Three strictly correlated electrons in a dot of 15 squares

In the continuous plane, the density ρ is constant on unit squares, listed with their lowest corners: A (0,0) 0.4, B (1,0) 0.35, C (2,0) 0.3, D (1,1) 0.25, E (2,1) 0.2, F (3,1) 0.2, G (1,2) 0.2, H (2,2) 0.15, J (3,2) 0.15, K (0,3) 0.2, L (1,3) 0.15, M (2,3) 0.15, P (3,3) 0.1, Q (1,4) 0.1, R (2,4) 0.1. Pairs at distance d repel with w = 1/d. V is the least mean repulsion of any plan, a joint distribution of the 3 positions with density ρ.

Bounds on V are rounded outwards (lower ones down, upper ones up). Gaps come from the printed numbers.

With ∫rρ = (5.7, 5.75) and ∫r²ρ = 30.400, the mean d² of a pair is at most about (30.400 − 65.553/3) = 8.549, which would need a fixed centre of mass. As w is falling and convex in d², V ≥ 1.026.

A plan on cell centres becomes a continuous one, with the same distances, when all particles slide together across their cells. This one gives V ≤ 1.208:
probability | cells | d² | repulsion, rounded
0.1 | ACH | 4, 8, 4 | 0.5000 + 0.3536 + 0.5000 = 1.3536
0.05 | ACM | 4, 13, 9 | 0.5000 + 0.2774 + 0.3333 = 1.1107
0.15 | AEL | 5, 10, 5 | 0.4472 + 0.3162 + 0.4472 = 1.2106
0.05 | AER | 5, 20, 9 | 0.4472 + 0.2236 + 0.3333 = 1.0041
0.05 | AFG | 10, 5, 5 | 0.3162 + 0.4472 + 0.4472 = 1.2106
0.05 | BFG | 5, 4, 5 | 0.4472 + 0.5000 + 0.4472 = 1.3944
0.1 | BGP | 4, 13, 5 | 0.5000 + 0.2774 + 0.4472 = 1.2246
0.05 | BHK | 5, 10, 5 | 0.4472 + 0.3162 + 0.4472 = 1.2106
0.15 | BJK | 8, 10, 10 | 0.3536 + 0.3162 + 0.3162 = 0.9860
0.1 | CDM | 2, 9, 5 | 0.7071 + 0.3333 + 0.4472 = 1.4876
0.05 | CDR | 2, 16, 10 | 0.7071 + 0.2500 + 0.3162 = 1.2733
0.1 | DFQ | 4, 9, 13 | 0.5000 + 0.3333 + 0.2774 = 1.1107

For a lower bound, take any plan and round each coordinate up or down at random, independently and without bias, to a mesh of spacing h. That adds a variance of h²/6 on average, so if w″ ≤ κ the repulsion rises by at most κh²/6 for each pair and axis, or κh² in all. Lowering 1/d to (3c² − d²)/(2c³) for d < c makes κ = 2/c³. Whatever the plan, each cell's weight goes equally to its corners, giving node occupations m. So for any potential u on the nodes, the rounded plan costs at least the mesh bound, Σmu + min(repulsion − Σu), minimized over all their configurations. For h = 1 and c = 2.7, with an optimal u rounded:
y = 0, x = 0, 1, 2, 3: m = 0.1, 0.1875, 0.1625, 0.075; u = 0.116, 0.227, 0.268, 0.203
y = 1, x = 0, 1, 2, 3, 4: m = 0.1, 0.25, 0.275, 0.175, 0.05; u = 0.209, 0.369, 0.413, 0.332, 0.173
y = 2, x = 1, 2, 3, 4: m = 0.1125, 0.2, 0.175, 0.0875; u = 0.398, 0.471, 0.369, 0.192
y = 3, x = 0, 1, 2, 3, 4: m = 0.05, 0.1375, 0.1625, 0.1375, 0.0625; u = 0.151, 0.302, 0.369, 0.302, 0.151
y = 4, x = 0, 1, 2, 3, 4: m = 0.05, 0.1125, 0.125, 0.0875, 0.025; u = 0.072, 0.156, 0.18, 0.137, 0.044
y = 5, x = 1, 2, 3: m = 0.025, 0.05, 0.025; u = 0, 0.025, 0
Rounded down, Σmu is 0.8447 and the minimum is 0.2043, with particles at (1, 1), (4, 1) and (1, 4).

Finer meshes, with upper bounds from sliding plans across cells of side h (the best of which stands for V in gap/V), give
h | nodes | c | mesh bound | κh², rounded up | V ≥ | V ≤ | gap/V | time
1 | 26 | 2.7 | 1.049 | 0.102 | 0.947 | 1.208 | 23% | 0.03 s
1/2 | 81 | 2.3 | 1.107 | 0.042 | 1.065 | 1.155 | 7.9% | 0.1 s
1/3 | 166 | 2.2 | 1.119 | 0.021 | 1.098 | 1.145 | 4.1% | 0.5 s
1/4 | 281 | 2.2 | 1.121 | 0.012 | 1.109 | 1.143 | 3.0% | 2 s

Averages over the finest plan (uncertified):
one electron in | the others' centre | nearest neighbour
A, around (0.5, 0.5) | (2.3, 2.3) | 2.2
B, around (1.5, 0.5) | (2.1, 2.8) | 2.2
C, around (2.5, 0.5) | (1.8, 2.3) | 2.1
D, around (1.5, 1.5) | (2.4, 2.2) | 2.1
E, around (2.5, 1.5) | (1.3, 2.2) | 2.2
F, around (3.5, 1.5) | (1.3, 2.0) | 2.3
G, around (1.5, 2.5) | (2.4, 1.3) | 2.2
H, around (2.5, 2.5) | (1.2, 1.6) | 2.2
J, around (3.5, 2.5) | (1.3, 1.9) | 2.4
K, around (0.5, 3.5) | (2.4, 1.5) | 2.7
L, around (1.5, 3.5) | (2.0, 1.1) | 2.6
M, around (2.5, 3.5) | (1.5, 0.8) | 2.5
P, around (3.5, 3.5) | (1.6, 1.1) | 2.6
Q, around (1.5, 4.5) | (1.9, 1.2) | 2.9
R, around (2.5, 4.5) | (1.7, 1.0) | 2.8